One hole at infinite repulsion on a graph of eight sites and eight bonds

Seven electrons, at most one to a site, move with the hopping T for each spin, whose one-particle matrix is also called T. For this Hamiltonian H, enclose the lowest eigenvalue E₀, and compare it with the fully polarized states, for
  (a) T = (c₁†c₂ + c₂†c₃ + c₂†c₄ + c₃†c₅ + c₄†c₆ + c₅†c₇ + c₆†c₇ + c₆†c₈ + h.c.)
  (b) T = (c₁†c₂ + c₂†c₃ + c₂†c₄ + 2c₃†c₅ + c₄†c₆ + 2c₅†c₇ + c₆†c₇ + c₆†c₈ + h.c.)
  (c) T = (2c₁†c₂ + c₂†c₃ + 3c₂†c₄ + 3c₃†c₅ + 3c₄†c₆ + 3c₅†c₇ + c₆†c₇ + 2c₆†c₈ + h.c.)
  (d) T = (2c₁†c₂ + 2c₂†c₃ + 3c₂†c₄ + 2c₃†c₅ + 3c₄†c₆ + 2c₅†c₇ + 2c₆†c₇ + 2c₆†c₈ + h.c.)

Bounds are rounded outwards (lower ones down, upper ones up). Percentages come from the rounded numbers as printed.

(a) Split a state by the hole's site. Each hop maps one part unitarily onto another, so by Cauchy–Schwarz the energy is at least that of one particle whose amplitudes are the parts' norms, with every hopping negative (Nagaoka). For a positive vector, the least ratio of image to vector bounds that matrix from below. The negative hoppings map (7, 15, 12, 14, 11, 15, 12, 7) to (−15, −33, −26, −30, −24, −33, −26, −15), so E₀ ≥ −11/5 = −2.2.

Among polarized electrons the hole moves with −T. Here −T already has only negative hoppings, so a polarized state is a ground state. The amplitudes (4, 8, 6, 7, 6, 8, 6, 4) go to (−8, −17, −14, −16, −12, −17, −14, −8), and ⟨H⟩ = −688/317 ≤ −2.1703.

Hence −2.2 ≤ E₀ ≤ −2.1703, a gap of 1.4% of the trial energy's depth below the spectrum's mean (at 0). Numerically (uncertified) E₀ ≈ −2.1753, so the lower bound has 83% of the slack.

(b) The negative hoppings map (3, 9, 19, 6, 25, 9, 19, 3) to (−9, −28, −59, −18, −76, −28, −59, −9), so E₀ ≥ −28/9 ≥ −3.1112.

Here −T already has only negative hoppings, so a polarized state is a ground state. The amplitudes (1, 3, 6, 2, 8, 3, 6, 1) go to (−3, −9, −19, −6, −24, −9, −19, −3), and ⟨H⟩ = −492/160 = −3.075.

Hence −3.1112 ≤ E₀ ≤ −3.075, a gap of 1.2% of the trial energy's depth below the spectrum's mean (at 0). Numerically E₀ ≈ −3.0764, so the lower bound has 96% of the slack.

(c) The negative hoppings map (6, 15, 10, 18, 12, 15, 10, 6) to (−30, −76, −51, −90, −60, −76, −51, −30), so E₀ ≥ −51/10 = −5.1.

Here −T already has only negative hoppings, so a polarized state is a ground state. The amplitudes (3, 7, 5, 8, 6, 7, 5, 3) go to (−14, −35, −25, −42, −30, −35, −25, −14), and ⟨H⟩ = −1340/266 = −670/133 ≤ −5.0375.

Hence −5.1 ≤ E₀ ≤ −5.0375, a gap of 1.2% of the trial energy's depth below the spectrum's mean (at 0). Numerically E₀ ≈ −5.0423, so the lower bound has 92% of the slack.

(d) The negative hoppings map (6, 15, 8, 17, 6, 15, 8, 6) to (−30, −79, −42, −90, −32, −79, −42, −30), so E₀ ≥ −16/3 ≥ −5.3334.

Here −T already has only negative hoppings, so a polarized state is a ground state. The amplitudes (3, 8, 4, 9, 3, 8, 4, 3) go to (−16, −41, −22, −48, −16, −41, −22, −16), and ⟨H⟩ = −1408/268 = −352/67 ≤ −5.2537.

Hence −5.3334 ≤ E₀ ≤ −5.2537, a gap of 1.5% of the trial energy's depth below the spectrum's mean (at 0). Numerically E₀ ≈ −5.2564, so the lower bound has 97% of the slack.